A particle in a polyiamond of 45 triangles

·· ·· ·· ·· ·· ·· ·· ▲A ·· ▲B ·· ·· ··
·· ·· ·· ·· ·· ·· ▲C ▼D ▲E ▼F ▲G ·· ··
·· ·· ·· ·· ▼H ▲I ▼J ▲K ▼L ▲M ▼N ▲O ··
·· ·· ▲P ▼Q ▲R ▼S ▲T ▼U ▲V ▼W ▲X ▼Y ··
▼Z ▲a ▼b ▲c ▼d ▲e ▼f ▲g ▼h ▲i ▼j ▲k ▼l
·· ▼m ▲n ·· ▲o ▼p ▲q ▼r ·· ▼s ·· ·· ··

These equilateral triangles of side 1 are joined along their common edges. Bound the lowest eigenvalue λ₁ of the continuum −∇² with hard walls. Which corners limit the accuracy?

Bounds are rounded outwards (lower ones down, upper ones up), and the tabulated levels μ are rounded down. Gaps come from the printed bounds.

The area is 45√3/4, so Faber–Krahn gives λ₁ ≥ 0.9324. Along the three lattice directions, chord lengths ℓ are at most (7, 6, 4) in f; (5, 5, 5) in W; (7, 5, 4) in g and h. Each chord costs at least π²/ℓ², |∇ψ|² is 2/3 of the three squared derivatives' sum, and no triangle, listed or not, has a smaller Σ1/ℓ² than the first, so λ₁ ≥ (2π²/3)(1/49 + 1/36 + 1/16) ≥ 0.7282.

Crouzeix–Raviart functions are linear on each triangle and match only at edge midpoints. Their lowest level μ obeys μu = 16u − 4s, where s sums u over the other edges of an edge's two triangles. By Collatz–Wielandt, the largest s/u for any positive u on the 54 inner edges bounds μ from below:

edge | u | s | s/u ≤
AD | 19 | 28 + 41 = 69 | 3.632
BF | 18 | 40 + 24 = 64 | 3.556
CD | 28 | 19 + 44 + 41 = 104 | 3.715
CJ | 44 | 28 + 58 + 76 = 162 | 3.682
DE | 41 | 19 + 28 + 40 + 65 = 152 | 3.708
EF | 40 | 18 + 41 + 65 + 24 = 148 | 3.700
EL | 65 | 41 + 40 + 84 + 76 = 241 | 3.708
FG | 24 | 18 + 40 + 30 = 88 | 3.667
GN | 30 | 24 + 57 + 28 = 109 | 3.634
HI | 33 | 58 + 63 = 121 | 3.667
IJ | 58 | 44 + 33 + 63 + 76 = 216 | 3.725
IS | 63 | 33 + 58 + 61 + 83 = 235 | 3.731
JK | 76 | 44 + 58 + 84 + 96 = 282 | 3.711
KL | 84 | 65 + 76 + 96 + 76 = 313 | 3.727
KU | 96 | 76 + 84 + 98 + 99 = 357 | 3.719
LM | 76 | 65 + 84 + 57 + 77 = 283 | 3.724
MN | 57 | 30 + 76 + 77 + 28 = 211 | 3.702
MW | 77 | 76 + 57 + 88 + 66 = 287 | 3.728
NO | 28 | 30 + 57 + 17 = 104 | 3.715
OY | 17 | 28 + 35 = 63 | 3.706
PQ | 11 | 9 + 32 = 41 | 3.728
Pb | 9 | 11 + 9 + 13 = 33 | 3.667
QR | 32 | 11 + 61 + 47 = 119 | 3.719
RS | 61 | 63 + 32 + 47 + 83 = 225 | 3.689
Rd | 47 | 32 + 61 + 30 + 50 = 173 | 3.681
ST | 83 | 63 + 61 + 98 + 86 = 308 | 3.711
TU | 98 | 96 + 83 + 86 + 99 = 364 | 3.715
Tf | 86 | 83 + 98 + 67 + 72 = 320 | 3.721
UV | 99 | 96 + 98 + 88 + 86 = 368 | 3.718
VW | 88 | 77 + 99 + 86 + 66 = 328 | 3.728
Vh | 86 | 99 + 88 + 71 + 62 = 320 | 3.721
WX | 66 | 77 + 88 + 35 + 46 = 246 | 3.728
XY | 35 | 17 + 66 + 46 = 129 | 3.686
Xj | 46 | 66 + 35 + 44 + 26 = 171 | 3.718
Za | 4 | 9 + 5 = 14 | 3.500
ab | 9 | 9 + 4 + 5 + 13 = 31 | 3.445
am | 5 | 4 + 9 + 2 = 15 | 3.000
bc | 13 | 9 + 9 + 30 = 48 | 3.693
cd | 30 | 47 + 13 + 50 = 110 | 3.667
de | 50 | 47 + 30 + 67 + 42 = 186 | 3.720
ef | 67 | 86 + 50 + 42 + 72 = 250 | 3.732
ep | 42 | 50 + 67 + 17 + 21 = 155 | 3.691
fg | 72 | 86 + 67 + 71 + 44 = 268 | 3.723
gh | 71 | 86 + 72 + 44 + 62 = 264 | 3.719
gr | 44 | 72 + 71 + 18 = 161 | 3.660
hi | 62 | 86 + 71 + 44 + 29 = 230 | 3.710
ij | 44 | 46 + 62 + 29 + 26 = 163 | 3.705
is | 29 | 62 + 44 = 106 | 3.656
jk | 26 | 46 + 44 + 7 = 97 | 3.731
kl | 7 | 26 | 3.715
mn | 2 | 5 | 2.500
op | 17 | 42 + 21 = 63 | 3.706
pq | 21 | 42 + 17 + 18 = 77 | 3.667
qr | 18 | 44 + 21 = 65 | 3.612

So μ ≥ 16 − 4×250/67 = 72/67, from ef. Liu's bound 1/λ₁ ≤ 1/μ + (0.1893h)² allows for what such functions miss on triangles of side h. With h = 1 it gives λ₁ ≥ 1.034. From above, take a continuous piecewise linear ψ with these values on the lattice with h = 1/2, where dots lie on the wall:

                                 ·       ·
                               ·   ·   ·   ·
                             ·   2   ·   2   ·
                           ·   5   7   7   5   ·
                 ·   ·   ·   8  12  13  11   6   ·
                   ·   3   9  15  17  16  12   6   ·
             ·   ·   ·   9  16  19  20  16  11   4   ·
           ·   2   4   8  15  19  20  18  13   7   ·
 ·   ·   ·   1   3   7  12  16  17  16  13   8   ·   ·   ·
   ·   0   1   2   3   7  11  13  11   9   6   3   0   ·
     ·   0   ·   ·   ·   6   8   6   ·   3   ·   ·   ·
       ·   0   ·   ·   2   3   3   ·   ·   ·
         ·   ·   ·   ·   ·   ·   ·       ·

With Σψ² = 6837 and Σψψ′ = 18690 over neighbouring pairs, λ₁ ≤ 32(20511 − 18690)/(20511 + 18690) ≤ 1.487. On finer meshes, the same two methods give:

h | edges | μ | lower | upper | gap/upper | time
1/2 | 243 | 1.273 | 1.258 | 1.473 | 15% | 20 ms
1/4 | 1026 | 1.324 | 1.320 | 1.402 | 5.8% | 20 ms
1/8 | 4212 | 1.3453 | 1.344 | 1.377 | 2.4% | 90 ms
1/16 | 17064 | 1.354 | 1.353 | 1.368 | 1.1% | 0.9 s (also bounding λ₂ to λ₅)

The finest mesh also proves λ₂ ≥ ρ = 2.81. For a normalized trial state u of energy Λ < ρ and a field σ with div σ = −Λu, let η² = ∫|σ − ∇u|². Lehmann–Goerisch gives 1/λ₁ ≤ 1/Λ + ρη²/(Λ²(ρ − Λ)).

degree | triangles | η² | lower | upper Λ | gap/upper | time
2 | 180 | 0.025 | 1.330 | 1.378 | 3.5% | 10 ms
4 | 180 | 0.0066 | 1.351 | 1.3645 | 0.99% | 30 ms
2 | 368, graded | 0.00324 | 1.3569 | 1.3632 | 0.46% | 20 ms
4 | 556, graded | 3.05×10⁻⁵ | 1.360328 | 1.360388 | 0.0044% | 80 ms

At a corner of angle θ, ψ grows as r to the power 180°/θ. With degree 4 and no grading, the small triangles that touch singular corners hold these shares of η²:

corner shared by | angle | exponent | share
ghirs | 300° | 3/5 | 32.9%
HIQRS | 300° | 3/5 | 25.1%
cdeop | 300° | 3/5 | 13.0%
ABDEF | 300° | 3/5 | 12.8%
XYjkl | 300° | 3/5 | 10.3%
CHIJ | 240° | 3/4 | 3.7%
ijks | 240° | 3/4 | 1.6%
abcmn | 300° | 3/5 | 0.2%
the other six together | – | – | 0.1%

The rest of the mesh holds 0.3%.